Temple's inequality for two bosons and an impurity on the complete graph of five sites

The bonds ⟨ij⟩ are 1–2, 1–3, 1–4, 1–5, 2–3, 2–4, 2–5, 3–4, 3–5, 4–5. Two bosons hop with amplitude −t and an impurity with −t′. Two bosons on one site have energy U, and each boson on the impurity's site adds V. Enclose the lowest eigenvalue E₀ for
  (a) t = 1; t′ = 1; U = 12; V = 2
  (b) t = 2; t′ = 2; U = −2; V = 1
  (c) t = 2; t′ = 3; U = −4; V = 1

Bounds on energies and overlaps are rounded outwards (lower ones down, upper ones up). Percentages come from the rounded numbers as printed.

(a) Let ψ depend on the particles' sites, in the order named. No off-diagonal element is positive, so by Perron–Frobenius some ground state is nonnegative and has every symmetry. Up to the site permutations (1 2 3 4 5) and (1 2), and exchanging the bosons, the amplitudes (with their weights) are ψ₁ on [1,1,1] (5), ψ₂ on [1,1,2] (20), ψ₃ on [1,2,1] (40), ψ₄ on [1,2,3] (60). The weight w counts the configurations that share an amplitude. H is symmetric for the squared norm Σ wψ², and ⟨H⟩ = Σ wψ(Hψ)/Σ wψ². On the amplitudes, H acts as
  (Hψ)₁ = 16ψ₁ − 4ψ₂ − 8ψ₃
  (Hψ)₂ = −ψ₁ + 9ψ₂ − 2ψ₃ − 6ψ₄
  (Hψ)₃ = −ψ₁ − ψ₂ − 2ψ₃ − 6ψ₄
  (Hψ)₄ = −2ψ₂ − 4ψ₃ − 6ψ₄

Delete row and column 4. What is left maps (2, 1, 4) to (−4, −1, −11), so none of its levels is below the smallest entry-by-entry ratio of the second vector to the first (Barta). By interlacing, the second level of these equations is at least β = −11/4. Then ⟨(H − E₀)(H − β)⟩ ≥ 0 gives E₀ ≥ ⟨H⟩ − σ²/(β − ⟨H⟩), for a state of variance σ² with ⟨H⟩ < β (Temple), while E₀ ≤ ⟨H⟩.

ψ = (1, 2, 3, 4) has Hψ = (−16, −13, −33, −40), and
  ⟨ψ|ψ⟩ = 5 + 80 + 360 + 960 = 1405
  ⟨ψ|Hψ⟩ = −80 − 520 − 3960 − 9600 = −14160
  ⟨Hψ|Hψ⟩ = 1280 + 3380 + 43560 + 96000 = 144220
So ⟨H⟩ = −14160/1405 = −2832/281 ≤ −10.0782 and σ² = 144220/1405 − (14160/1405)² ≈ 1.0757. In terms of the three sums, Temple's bound is (β⟨ψ|Hψ⟩ − ⟨Hψ|Hψ⟩)/(β⟨ψ|ψ⟩ − ⟨ψ|Hψ⟩), so E₀ ≥ [−(11/4)·(−14160) − 144220]/[−(11/4)·1405 + 14160] ≥ −10.2251.

ψ = (4, 5, 10, 12) has Hψ = (−36, −51, −101, −122), and
  ⟨ψ|ψ⟩ = 80 + 500 + 4000 + 8640 = 13220
  ⟨ψ|Hψ⟩ = −720 − 5100 − 40400 − 87840 = −134060
  ⟨Hψ|Hψ⟩ = 6480 + 52020 + 408040 + 893040 = 1359580
So ⟨H⟩ = −134060/13220 = −6703/661 ≤ −10.1406 and σ² = 1359580/13220 − (134060/13220)² ≈ 0.0089. Then E₀ ≥ [−(11/4)·(−134060) − 1359580]/[−(11/4)·13220 + 134060] ≥ −10.1420. This state's squared overlap with the ground state is at least (β − ⟨H⟩)/(β − E₀) (Eckart), and so by the lower bound at least 0.999.

Hence −10.1420 ≤ E₀ ≤ −10.1406, a gap of 0.014% of the trial energy's depth below the best unsymmetrized configuration (at 0). Numerically (uncertified) E₀ ≈ −10.14113, so the lower bound has 62% of the slack.

(b) Now
  (Hψ)₁ = −8ψ₂ − 16ψ₃
  (Hψ)₂ = −2ψ₁ − 8ψ₂ − 4ψ₃ − 12ψ₄
  (Hψ)₃ = −2ψ₁ − 2ψ₂ − 7ψ₃ − 12ψ₄
  (Hψ)₄ = −4ψ₂ − 8ψ₃ − 12ψ₄

Delete row and column 4. What is left maps (4, 3, 2) to (−56, −40, −28), so β = −14.

ψ = (1, 1, 1, 1) has Hψ = (−24, −26, −23, −24), and
  ⟨ψ|ψ⟩ = 5 + 20 + 40 + 60 = 125
  ⟨ψ|Hψ⟩ = −120 − 520 − 920 − 1440 = −3000
  ⟨Hψ|Hψ⟩ = 2880 + 13520 + 21160 + 34560 = 72120
So ⟨H⟩ = −3000/125 = −24 and σ² = 72120/125 − (3000/125)² = 0.96. Then E₀ ≥ [−14·(−3000) − 72120]/[−14·125 + 3000] = −24.096.

ψ = (14, 15, 13, 14) has Hψ = (−328, −368, −317, −332), and
  ⟨ψ|ψ⟩ = 980 + 4500 + 6760 + 11760 = 24000
  ⟨ψ|Hψ⟩ = −22960 − 110400 − 164840 − 278880 = −577080
  ⟨Hψ|Hψ⟩ = 537920 + 2708480 + 4019560 + 6613440 = 13879400
So ⟨H⟩ = −577080/24000 = −24.045 and σ² = 13879400/24000 − (577080/24000)² ≈ 0.1463. Then E₀ ≥ [−14·(−577080) − 13879400]/[−14·24000 + 577080] ≥ −24.0596. This state's squared overlap with the ground state is at least 0.998.

Hence −24.0596 ≤ E₀ ≤ −24.045, a gap of 0.066% of the trial energy's depth below the best unsymmetrized configuration (at −2). Numerically E₀ ≈ −24.0505, so the lower bound has 62% of the slack.

(c) Now
  (Hψ)₁ = −2ψ₁ − 12ψ₂ − 16ψ₃
  (Hψ)₂ = −3ψ₁ − 13ψ₂ − 4ψ₃ − 12ψ₄
  (Hψ)₃ = −2ψ₁ − 2ψ₂ − 8ψ₃ − 15ψ₄
  (Hψ)₄ = −4ψ₂ − 10ψ₃ − 14ψ₄

Delete row and column 4. What is left maps (5, 4, 2) to (−90, −75, −34), so β = −75/4.

ψ = (4, 4, 3, 3) has Hψ = (−104, −112, −85, −88), and
  ⟨ψ|ψ⟩ = 80 + 320 + 360 + 540 = 1300
  ⟨ψ|Hψ⟩ = −2080 − 8960 − 10200 − 15840 = −37080
  ⟨Hψ|Hψ⟩ = 54080 + 250880 + 289000 + 464640 = 1058600
So ⟨H⟩ = −37080/1300 = −1854/65 ≤ −28.5230 and σ² = 1058600/1300 − (37080/1300)² ≈ 0.7418. Then E₀ ≥ [−(75/4)·(−37080) − 1058600]/[−(75/4)·1300 + 37080] ≥ −28.5990.

ψ = (14, 15, 12, 12) has Hψ = (−400, −429, −334, −348), and
  ⟨ψ|ψ⟩ = 980 + 4500 + 5760 + 8640 = 19880
  ⟨ψ|Hψ⟩ = −28000 − 128700 − 160320 − 250560 = −567580
  ⟨Hψ|Hψ⟩ = 800000 + 3680820 + 4462240 + 7266240 = 16209300
So ⟨H⟩ = −567580/19880 ≤ −28.5503 and σ² = 16209300/19880 − (567580/19880)² ≈ 0.2374. Then E₀ ≥ [−(75/4)·(−567580) − 16209300]/[−(75/4)·19880 + 567580] ≥ −28.5746. This state's squared overlap with the ground state is at least 0.997.

Hence −28.5746 ≤ E₀ ≤ −28.5503, a gap of 0.099% of the trial energy's depth below the best unsymmetrized configuration (at −4). Numerically E₀ ≈ −28.5584, so the lower bound has 67% of the slack.